Ground state of 24 particles with the image-screened repulsion 1/r − 1/√(r² + 1) in a 2D harmonic trap

24 identical classical particles move in 2 dimensions, each with the energy U = ρ²/2 at distance ρ from the centre. Each of the 276 pairs adds v = 1/r − 1/√(r² + 1), with r the straight-line distance. Enclose the lowest energy E₀ over all configurations.

Bounds are rounded outwards (lower ones down, upper ones up). Gaps come from the printed bounds.

The tangent in r² at r = 1.94 gives v ≥ 0.13402 − 0.020389r² (rounded outwards). As Σ_pairs r² ≤ 24 Σρ², each particle is left with U − 0.489336ρ² ≥ 0, and E₀ ≥ 36.9. A regular 24-gon at ρ = 1.86 has the distances 0.486, 0.963, 1.424, 1.86, 2.265, 2.63, 2.951, 3.222, 3.437, 3.593, 3.688, 3.72. Unrounded, they give v = 1.16, 0.318, 0.128, 0.0641, 0.0376, 0.0248, 0.0179, 0.0140, 0.0116, 0.0102, 0.00945, 0.00922, with U = 1.7298, so E₀ ≤ 84.8.

The best of 600 numerical descents (one mirror line), with its particles grouped by ρ, and with distances and energies from the unrounded positions:
particles | ρ | azimuths φ (°) | nearest r | ΣU | Σv within
3 | 0.47 | 48 166 285 | 0.806 | 0.331 | 1.361
8 | 1.06 to 1.27 | 30 77 120 166 212 255 302 346 | 0.8 to 0.88 | 5.610 | 4.025
13 | 1.96 to 2.15 | 0 27 55 83 111 138 166 194 222 249 277 305 332 | 0.88 to 0.98 | 26.916 | 5.449
Pairs between rows add 5.713 (1 with 2), 2.166 (1 with 3), 9.690 (2 with 3). The total, verified and rounded up, gives E₀ ≤ 61.261.

Let K(x, x′) = Σ_m K_m(ρ, ρ′) cos m(φ − φ′). If each K_m is a positive semidefinite form in a few functions of ρ, then Σ_ij K, with i = j included, is a sum of squares. Subtracting it and sharing the one-body terms among the pairs gives E₀ ≥ 276 min [v − 2K(x, x′) + W(x) + W(x′)] with W = [U − K(x, x)]/23. With functions adapted to the trial configuration above, a semidefinite program picks K at sampled positions, and the minimum is then bounded rigorously on small cells, and far out by the growth of U. Its dual, the relaxed optimum, is a pair distribution that no configuration need have. The table gives its (uncertified) particle count and mean ρ in zones cut midway between the rows above. Gaps are relative to 24a|v′(a)| = 19.2, with a = 0.886 the median nearest distance.
functions for m = 0, 1, … | relaxed optimum | lower bound | gap | seconds
4 2 1 1 1 | 0.34 at 0.44, 18.67 at 1.15, 4.99 at 2.21 | 48.6 | 66% | 4.1
5 3 2 2 2 1 1 | 4.93 at 0.68, 6.28 at 1.25, 12.79 at 1.9 | 56.43 | 25% | 5.9
6 5 4 3 3 3 2 2 1 1 1 | 2.27 at 0.47, 9.56 at 1.16, 12.17 at 2.02 | 60.345 | 4.8% | 8.3
8 6 6 6 5 5 4 4 3 3 2 2 2 1 1 1 | 3.31 at 0.51, 8.34 at 1.23, 12.35 at 2.05 | 61.106 | 0.81% | 13
10 9 8 8 7 7 6 6 6 5 5 4 4 4 3 3 2 2 2 1 1 1 1 | 2.98 at 0.48, 8.52 at 1.21, 12.5 at 2.05 | 61.170 | 0.47% | 40

A harmonic costs nothing on a thin ring where its own sum vanishes. On the trial's largest row, the unrounded angles give Σ_ij cos m(φ − φ′) = 0.0005, 0.0007, 0.01, 5×10⁻⁷, 0.01, 2×10⁻⁶, 1×10⁻⁵, 0.04, 0.0002, 0.08, 0.02, 0.08, 168.29, 0.09 for m = 1 to 14. Of the best kernel's gap of 0.091 (with shares from unrounded values), 18% is the trial's Σ_ij K, led by m = 0 (8%). Passing from sampled positions to whole cells loses 49%, and the rest is pairs above the minimum.

The number n of particles with ρ < 1.625 is 11 in the trial and 11.5 in the best kernel's relaxed optimum. Once n is fixed, pairs with two, one or no particles there can have separate minima. For n = 11 a new kernel gives 55 × 0.219697 + 143 × 0.221828 + 78 × 0.222949 ≥ 61.194. One more kernel is made for n = 0 to 10 together and one for n = 12 to 24 together (96 s in all), and each n takes the best bound from any kernel, the earlier ones included:
n | E, at least
0 to 8 | 61.381
9 | 61.313
10 | 61.245
11 | 61.194
12 | 61.192
13 | 61.218
14 | 61.245
15 to 24 | 61.273
Bounds above 61.261 rule out all but n = 10 to 14 for a ground state. In all, 61.192 ≤ E₀ ≤ 61.261, a gap of 0.36% against the tangent's 127%.